A sum of squares for free fermions on an infinite decorated chain of four sites per cell

The c are fermion operators, and n = c†c. The number of particles is free. H is the sum of h over all shifts of the site numbers by multiples of 4. Enclose the ground-state energy per cell, e₀, for
  (a) h = n₁ − n₂ + n₃ − n₄ − (2c†₁c₃ + 2c†₁c₄ + 2c†₂c₄ + c†₄c₈ + h.c.)
  (b) h = n₁ − (3c†₁c₃ + c†₁c₄ + 3c†₂c₄ + 2c†₄c₈ + h.c.)

Bounds are rounded outwards (lower ones down, upper ones up). Percentages come from the rounded numbers as printed.

(a) The aim is to write the energy as a constant plus squares A†A, whose means cannot be negative. H is unchanged by complex conjugation and shifts. Average the ground state over the group that these generate, and write ≃ between operators that then have equal means. Then h ≃ n₁ − n₂ + n₃ − n₄ − 4c†₁c₃ − 4c†₁c₄ − 4c†₂c₄ − 2c†₄c₈. Take
  A₁ = 2c₄ + 2c₅ + 2c₆ − 3c₈
    A₁†A₁ = 4n₄ + 4n₅ + 4n₆ + 9n₈ + (4c†₄c₅ + 4c†₄c₆ − 6c†₄c₈ + 4c†₅c₆ − 6c†₅c₈ − 6c†₆c₈ + h.c.) ≃ 4n₁ + 4n₂ + 13n₄ + 8c†₁c₂ − 12c†₁c₄ − 12c†₂c₄ + 8c†₄c₅ + 8c†₄c₆ − 12c†₄c₈
  A₂ = 3c₁ − 3c₃ − c₄
    A₂†A₂ = 9n₁ + 9n₃ + n₄ − (9c†₁c₃ + 3c†₁c₄ − 3c†₃c₄ + h.c.) ≃ 9n₁ + 9n₃ + n₄ − 18c†₁c₃ − 6c†₁c₄ + 6c†₃c₄
  A₃ = 2c†₄ + 4c†₅ + 6c†₆ + 2c†₇ + 9c†₈
    A₃†A₃ = 141 − 4n₄ − 16n₅ − 36n₆ − 4n₇ − 81n₈ − (8c†₄c₅ + 12c†₄c₆ + 4c†₄c₇ + 18c†₄c₈ + 24c†₅c₆ + 8c†₅c₇ + 36c†₅c₈ + 12c†₆c₇ + 54c†₆c₈ + 18c†₇c₈ + h.c.) ≃ 141 − 16n₁ − 36n₂ − 4n₃ − 85n₄ − 48c†₁c₂ − 16c†₁c₃ − 72c†₁c₄ − 24c†₂c₃ − 108c†₂c₄ − 36c†₃c₄ − 16c†₄c₅ − 24c†₄c₆ − 8c†₄c₇ − 36c†₄c₈
  A₄ = c†₁ − c†₂ + c†₃
    A₄†A₄ = 3 − n₁ − n₂ − n₃ + (c†₁c₂ − c†₁c₃ + c†₂c₃ + h.c.) ≃ 3 − n₁ − n₂ − n₃ + 2c†₁c₂ − 2c†₁c₃ + 2c†₂c₃
Let W = 15A₁†A₁ + 29A₂†A₂ + 5A₃†A₃ + 60A₄†A₄, and compare it with the energy term by term:
operator | coefficient in W | in 180h
c†₁c₃ | 29·(−18) + 5·(−16) + 60·(−2) = −722 | −720
c†₁c₄ | 15·(−12) + 29·(−6) + 5·(−72) = −714 | −720
c†₂c₄ | 15·(−12) + 5·(−108) = −720 | −720
c†₄c₈ | 15·(−12) + 5·(−36) = −360 | −360
n₁ | 15·4 + 29·9 + 5·(−16) + 60·(−1) = 181 | 180
n₂ | 15·4 + 5·(−36) + 60·(−1) = −180 | −180
n₃ | 29·9 + 5·(−4) + 60·(−1) = 181 | 180
n₄ | 15·13 + 29 + 5·(−85) = −201 | −180
c†₄c₅ | 15·8 + 5·(−16) = 40 | 0
c†₄c₆ | 15·8 + 5·(−24) = 0 | 0
c†₁c₂ | 15·8 + 5·(−48) + 60·2 = 0 | 0
c†₃c₄ | 29·6 + 5·(−36) = −6 | 0
c†₄c₇ | 5·(−8) = −40 | 0
c†₂c₃ | 5·(−24) + 60·2 = 0 | 0
1 | 5·141 + 60·3 = 885 | 0
So 180h ≃ W − 885 − n₁ − n₃ + 21n₄ + 2c†₁c₃ − 6c†₁c₄ + 6c†₃c₄ − 40c†₄c₅ + 40c†₄c₇. As ⟨W⟩ ≥ 0 and products of n's have means in [0, 1] and the other terms in [−½, ½], e₀ ≥ (−885 − 1 − 1 − 1 − 3 − 3 − 20 − 20)/180 = −467/90 ≥ −5.1889.

For an upper bound, take the state (unnormalized; a ket lists its sites' occupations, and its own creation operators stand in the order of those sites), repeated every four sites:
  4|1100⟩ − |1010⟩ + 3|1001⟩ − 3|0110⟩ − 3|0101⟩ + 3|0011⟩ on sites 1, 2, 3 and 4, with ⟨c†₁c₃⟩ = ⟨c†₂c₄⟩ = 21/53, ⟨c†₁c₄⟩ = 15/53, ⟨n₁⟩ = 26/53, ⟨n₂⟩ = 34/53, ⟨n₃⟩ = 19/53, ⟨n₄⟩ = 27/53
The blocks are created one after another. Between two of them, hopping has mean 0, and densities are independent. This gives −8·(21/53) − 4·(15/53) = −228/53 from the hopping and 26/53 − 34/53 + 19/53 − 27/53 = −16/53 from the site terms. So ⟨h⟩ = −244/53 ≤ −4.6037.

Hence −5.1889 ≤ e₀ ≤ −4.6037, a gap of 14% of the energy that the trial state gains by hopping (4.302). A ring of 12 sites gives −4.699 (uncertified).

(b) Average as before. Then h ≃ n₁ − 6c†₁c₃ − 2c†₁c₄ − 6c†₂c₄ − 4c†₄c₈. Take
  A₁ = c₁ + 6c₂ − 6c₄ + 4c₈
    A₁†A₁ = n₁ + 36n₂ + 36n₄ + 16n₈ + (6c†₁c₂ − 6c†₁c₄ + 4c†₁c₈ − 36c†₂c₄ + 24c†₂c₈ − 24c†₄c₈ + h.c.) ≃ n₁ + 36n₂ + 52n₄ + 12c†₁c₂ − 12c†₁c₄ + 8c†₁c₈ − 72c†₂c₄ + 48c†₂c₈ − 48c†₄c₈
  A₂ = 7c₁ − 6c₃ − c₄
    A₂†A₂ = 49n₁ + 36n₃ + n₄ − (42c†₁c₃ + 7c†₁c₄ − 6c†₃c₄ + h.c.) ≃ 49n₁ + 36n₃ + n₄ − 84c†₁c₃ − 14c†₁c₄ + 12c†₃c₄
  A₃ = c†₁ + 6c†₂ + 6c†₄ + 4c†₈
    A₃†A₃ = 89 − n₁ − 36n₂ − 36n₄ − 16n₈ − (6c†₁c₂ + 6c†₁c₄ + 4c†₁c₈ + 36c†₂c₄ + 24c†₂c₈ + 24c†₄c₈ + h.c.) ≃ 89 − n₁ − 36n₂ − 52n₄ − 12c†₁c₂ − 12c†₁c₄ − 8c†₁c₈ − 72c†₂c₄ − 48c†₂c₈ − 48c†₄c₈
  A₄ = 5c†₁ + 6c†₃ + c†₄
    A₄†A₄ = 62 − 25n₁ − 36n₃ − n₄ − (30c†₁c₃ + 5c†₁c₄ + 6c†₃c₄ + h.c.) ≃ 62 − 25n₁ − 36n₃ − n₄ − 60c†₁c₃ − 10c†₁c₄ − 12c†₃c₄
Let W = A₁†A₁ + A₂†A₂ + A₃†A₃ + A₄†A₄:
operator | in W | in 24h
c†₁c₃ | −84 − 60 = −144 | −144
c†₁c₄ | −12 − 14 − 12 − 10 = −48 | −48
c†₂c₄ | −72 − 72 = −144 | −144
c†₄c₈ | −48 − 48 = −96 | −96
n₁ | 1 + 49 − 1 − 25 = 24 | 24
c†₁c₂ | 12 − 12 = 0 | 0
c†₁c₈ | 8 − 8 = 0 | 0
n₂ | 36 − 36 = 0 | 0
c†₂c₈ | 48 − 48 = 0 | 0
n₄ | 52 + 1 − 52 − 1 = 0 | 0
n₃ | 36 − 36 = 0 | 0
c†₃c₄ | 12 − 12 = 0 | 0
1 | 89 + 62 = 151 | 0
So 24h ≃ W − 151. As ⟨W⟩ ≥ 0, e₀ ≥ −151/24 ≥ −6.2917.

For an upper bound, take the state, repeated every four sites:
  5|1100⟩ − |1010⟩ + 5|1001⟩ − 6|0110⟩ − |0101⟩ + 6|0011⟩ on sites 1, 2, 3 and 4, with ⟨c†₁c₃⟩ = 15/31, ⟨c†₁c₄⟩ = 11/124, ⟨c†₂c₄⟩ = 61/124, ⟨n₁⟩ = 51/124
This gives −6·(15/31) − 2·(11/124) − 6·(61/124) = −187/31 from the hopping and 51/124 from the site terms. So ⟨h⟩ = −697/124 ≤ −5.6209.

Hence −6.2917 ≤ e₀ ≤ −5.6209, a gap of 11% of the energy that the trial state gains by hopping (6.032). A ring of 12 sites gives −5.926.